Casimir inequalities for a spin-(½, 1) Heisenberg strip with two sites, three triangles and one pentagon per cell

Each cell n ∈ ℤ has spins aₙ and bₙ of lengths ½ and 1 (ħ = 1), and

H = Σₙ [aₙ·bₙ + aₙ·aₙ₊₁ + aₙ·bₙ₊₁ + bₙ·aₙ₊₁ + bₙ·bₙ₊₂].

Bound the ground-state energy per cell, e, in exact rationals by adding angular momenta.

Bounds and percentage ranges are rounded outwards (lower ends down, upper ends up), but a fraction's decimal after ≈ is rounded to the nearest. The gap and percentages come from the printed bounds.

Averaged over n, let x = ⟨aₙ·bₙ⟩, y = ⟨aₙ·aₙ₊₁⟩, z = ⟨aₙ·bₙ₊₁ + bₙ·aₙ₊₁⟩/2 and u = ⟨bₙ·bₙ₊₂⟩, so that e = x + y + 2z + u. A block here is two groups of spins, with one coupling inside each and one between them. The pairs in a group of total length A add up to [A(A + 1) − Σs(s + 1)]/2, and groups of lengths A ≥ B have a scalar product in [−B(A + 1), AB]. A block's lowest level, averaged over its images under the lattice's symmetries, is a linear inequality on the means, and a linear program combines these.

Single bonds give x ≥ −1, y ≥ −3/4, z ≥ −1 and u ≥ −2, so e ≥ −1 − 3/4 − 2 − 2 = −23/4 = −5.75.

Blocks of three spins:
- With b₁ + a₂ of length ½ or 3/2, 3 a₁·(b₁ + a₂) + b₁·a₂ is at least −9/4 − 1 = −13/4 or −15/4 + 1/2 = −13/4, so 3x + 3y + z ≥ −13/4 (the last optimum had −25/4).
- (b₁ + a₂ + b₃)² ≥ 3/4 (spin ½ or more) puts its three pairs' sum at or above (3/4 − 2×2 − 3/4)/2, so 2z + u ≥ −2 (was −4).
- b₃·(b₁ + b₅) ≥ −1×(2 + 1), so u ≥ −3/2 (was −2).
Then e = (1/3)(3x + 3y + z) + (5/6)(2z + u) + (1/6)u ≥ −13/12 − 5/3 − 1/4 = −3. An optimal point is x = −3/4, y = −1/4, z = −1/4, u = −3/2.

Blocks of four spins:
- With a₁ + a₂ of length 0 or 1, (a₁ + a₂)·(b₁ + b₂) + 3 a₁·a₂ is at least 0 − 9/4 = −9/4 or −3 + 3/4 = −9/4, so 2x + 3y + 2z ≥ −9/4 (was −11/4).
- With a₂ + b₃ of length ½ or 3/2, 3 (b₁ + a₃)·(a₂ + b₃) + 5 a₂·b₃ is at least −15/4 − 5 = −35/4 or −45/4 + 5/2 = −35/4, so 3x + 3y + 8z + 3u ≥ −35/4 (was −19/2).
- b₃·(b₁ + a₃ + b₅) ≥ −1×(5/2 + 1), so x + 2u ≥ −7/2 (was −15/4).
Then e = (1/6)(2x + 3y + 2z) + (1/6)(3x + 3y + 8z + 3u) + (1/6)(x + 2u) + (1/6)(2z + u) ≥ −3/8 − 35/24 − 7/12 − 1/3 = −11/4 = −2.75. An optimal point is x = −1/2, y = −1/4, z = −1/4, u = −3/2. Such blocks of five or six gain nothing in x, y, z and u alone.

Bring in the uncoupled p = ⟨aₙ·bₙ₊₂ + bₙ·aₙ₊₂⟩/2, q = ⟨aₙ·aₙ₊₂⟩, r = ⟨aₙ·bₙ₊₃ + bₙ·aₙ₊₃⟩/2 and t = ⟨bₙ·bₙ₊₄⟩, which must cancel in the end:
- With b₁ + a₂ + a₃ + a₄ + b₅ of length ½, 3/2, 5/2 or 7/2, 5 b₃·(b₁ + a₂ + a₃ + a₄ + b₅) + 2 (b₁·a₂ + b₁·a₃ + b₁·a₄ + b₁·b₅ + a₂·a₃ + a₂·a₄ + a₂·b₅ + a₃·a₄ + a₃·b₅ + a₄·b₅) is at least −5 − 11/2 = −21/2, −25/2 − 5/2 = −15, −35/2 + 5/2 = −15 or −45/2 + 19/2 = −13, so 5x + 4y + 14z + 10u + 4p + 2q + 4r + 2t ≥ −15.
- With b₁ + a₂ + a₃ + a₄ + b₅ of length ½, 3/2, 5/2 or 7/2, 7 b₃·(b₁ + a₂ + a₃ + a₄ + b₅) + 2 (b₁·a₂ + b₁·a₃ + b₁·a₄ + b₁·b₅ + a₂·a₃ + a₂·a₄ + a₂·b₅ + a₃·a₄ + a₃·b₅ + a₄·b₅) is at least −7 − 11/2 = −25/2, −35/2 − 5/2 = −20, −49/2 + 5/2 = −22 or −63/2 + 19/2 = −22, so 7x + 4y + 18z + 14u + 4p + 2q + 4r + 2t ≥ −22.
- With a₁ + b₁ + a₂ of length 0, 1 or 2, −2 a₃·(a₁ + b₁ + a₂) + a₁·b₁ + a₁·a₂ + b₁·a₂ is at least 0 − 7/4 = −7/4, −1 − 3/4 = −7/4 or −2 + 5/4 = −3/4, so x − y + z − 2p − 2q ≥ −7/4.
- With b₁ + a₂ and a₃ + b₅ of lengths (½, ½), (½, 3/2), (3/2, ½) or (3/2, 3/2), −3 (b₁ + a₂)·(a₃ + b₅) + 3 b₁·a₂ + a₃·b₅ is at least −3/4 − 3 − 1 = −19/4, −9/4 − 3 + 1/2 = −19/4, −9/4 + 3/2 − 1 = −7/4 or −27/4 + 3/2 + 1/2 = −19/4, so −3y + 3z − 2p − 3r − 3t ≥ −19/4.
- With a₃ + a₄ of length 0 or 1, −b₁·(a₃ + a₄) + a₃·a₄ is at least 0 − 3/4 = −3/4 or −1 + 1/4 = −3/4, so y − p − r ≥ −3/4.
- With b₁ + a₂ and a₄ + b₅ of lengths (½, ½), (½, 3/2), (3/2, ½) or (3/2, 3/2), −3 (b₁ + a₂)·(a₄ + b₅) + b₁·a₂ + 3 a₄·b₅ is at least −3/4 − 1 − 3 = −19/4, −9/4 − 1 + 3/2 = −7/4, −9/4 + 1/2 − 3 = −19/4 or −27/4 + 1/2 + 3/2 = −19/4, so 4z − 3q − 6r − 3t ≥ −19/4.
- With b₁ + a₂ of length ½ or 3/2, −3 b₅·(b₁ + a₂) + 2 b₁·a₂ is at least −3/2 − 2 = −7/2 or −9/2 + 1 = −7/2, so 2z − 3r − 3t ≥ −7/2.
Then e = (26/123)(2x + 3y + 2z) + (55/984)(5x + 4y + 14z + 10u + 4p + 2q + 4r + 2t) + (31/984)(7x + 4y + 18z + 14u + 4p + 2q + 4r + 2t) + (19/246)(x − y + z − 2p − 2q) + (5/246)(−3y + 3z − 2p − 3r − 3t) + (19/123)(y − p − r) + (5/738)(4z − 3q − 6r − 3t) + (23/738)(2z − 3r − 3t) ≥ −39/82 − 275/328 − 341/492 − 133/984 − 95/984 − 19/164 − 95/2952 − 161/1476 = −307/123 ≈ −2.4959. An optimal point is x = −31/41, y = −1/492, z = −15/41, u = −165/164, p = 73/164, q = −16/123, r = 149/492, t = 305/492.

All two-group blocks of up to six among nine consecutive spins (ordered a₁, b₁, a₂, …), with 13 unknowns, give e ≥ −2.4253 from 12 inequalities, a separate certificate that is not printed. The uncoupled p, q, r and t were picked with hindsight, by trying subsets of the means in this program's certificate.

From above, take products of blocks in which two groups at full length are coupled to their least total spin. The projection theorem gives the moments, and a bond between blocks has their product. Periods of 1, 2, 3 and 4 cells were searched.
- Single spins, repeated every four cells: point a₁, a₂, b₃, b₄ up and b₁, b₂, a₃, a₄ down. Then x = −1/2, y = (2×1/4 − 2×1/4)/4 = 0, z = (−4×1/2 + 4×1/2)/8 = 0 and u = −1, so e ≤ −3/2 = −1.5.
- Pairs: nothing lower was found.
- Up to four spins, repeated every four cells: couple b₁ + b₂ (spin 2) with a₁ + a₂ (spin 1) to total spin 1, pointing up, so that, for example, ⟨a₁·b₁⟩ = −3/4, ⟨bᶻ₁⟩ = 3/4 and ⟨aᶻ₁⟩ = −1/4; likewise b₃ + b₄ with a₃ + a₄, pointing down. Then x = −3/4, y = (2×1/4 − 2×1/16)/4 = 3/32, z = (−4×3/4 + 4×3/16)/8 = −9/32 and u = −9/16, so e ≤ −57/32 ≈ −1.7813.

Numerically, weighted clusters of 10 spins certify e ≥ −2.301 (0.7 s for the best cluster tried), and a matrix-product state of bond dimension 32 certifies e ≤ −2.128 (1 s). The gap between the rational bounds −2.4253 (from all two-group blocks) and −57/32 is 0.644, about 30% of |e| ≈ 2.128. By the numerical bounds, the rational lower bound's own error is 19 to 47% of that gap.

The matrix-product state has x = −0.673, y = −0.046, z = −0.137, u = −1.135, p = 0.369, q = −0.149, r = 0.090 and t = 0.611 (uncertified). Its excess over −307/123, which includes its own error, is the sum of each inequality's slack times its multiplier:

inequality | slack | multiplier | product
2x + 3y + 2z ≥ −9/4 | 0.492 | 26/123 | 0.104
5x + 4y + 14z + 10u + 4p + 2q + 4r + 2t ≥ −15 | 0.943 | 55/984 | 0.053
7x + 4y + 18z + 14u + 4p + 2q + 4r + 2t ≥ −22 | 1.509 | 31/984 | 0.048
x − y + z − 2p − 2q ≥ −7/4 | 0.546 | 19/246 | 0.042
−3y + 3z − 2p − 3r − 3t ≥ −19/4 | 1.636 | 5/246 | 0.033
y − p − r ≥ −3/4 | 0.245 | 19/123 | 0.038
4z − 3q − 6r − 3t ≥ −19/4 | 2.276 | 5/738 | 0.015
2z − 3r − 3t ≥ −7/2 | 1.123 | 23/738 | 0.035

These products, from the rounded means, add up to 0.368.

With coupling J on the u bonds, e = x + y + 2z + Ju. Keep to coupled pairs. Other blocks then matter too:
- a₂·(b₁ + b₃) ≥ −½×(2 + 1), so z ≥ −3/4.
- With b₁ + b₃ of length 0, 1 or 2, 4 a₂·(b₁ + b₃) + b₁·b₃ is at least 0 − 2 = −2, −4 − 1 = −5 or −6 + 1 = −5, so 8z + u ≥ −5.
- a₂·(b₁ + b₂ + b₃) ≥ −½×(3 + 1), so x + 2z ≥ −2.

J | optimal x, y, z, u | e ≥
0 to 1/12 | −1/2, 1/12, −3/4, 1 | −23/12 + J
1/12 to 1/2 | −19/20, 7/30, −21/40, −4/5 | −53/30 − (4/5)J
1/2 to 2/3 | −1, 1/4, −1/2, −5/6 | −7/4 − (5/6)J
2/3 to 8/9 | −1, 1/9, −7/24, −5/4 | −53/36 − (5/4)J
8/9 to 4 | −1/2, −1/4, −1/4, −3/2 | −5/4 − (3/2)J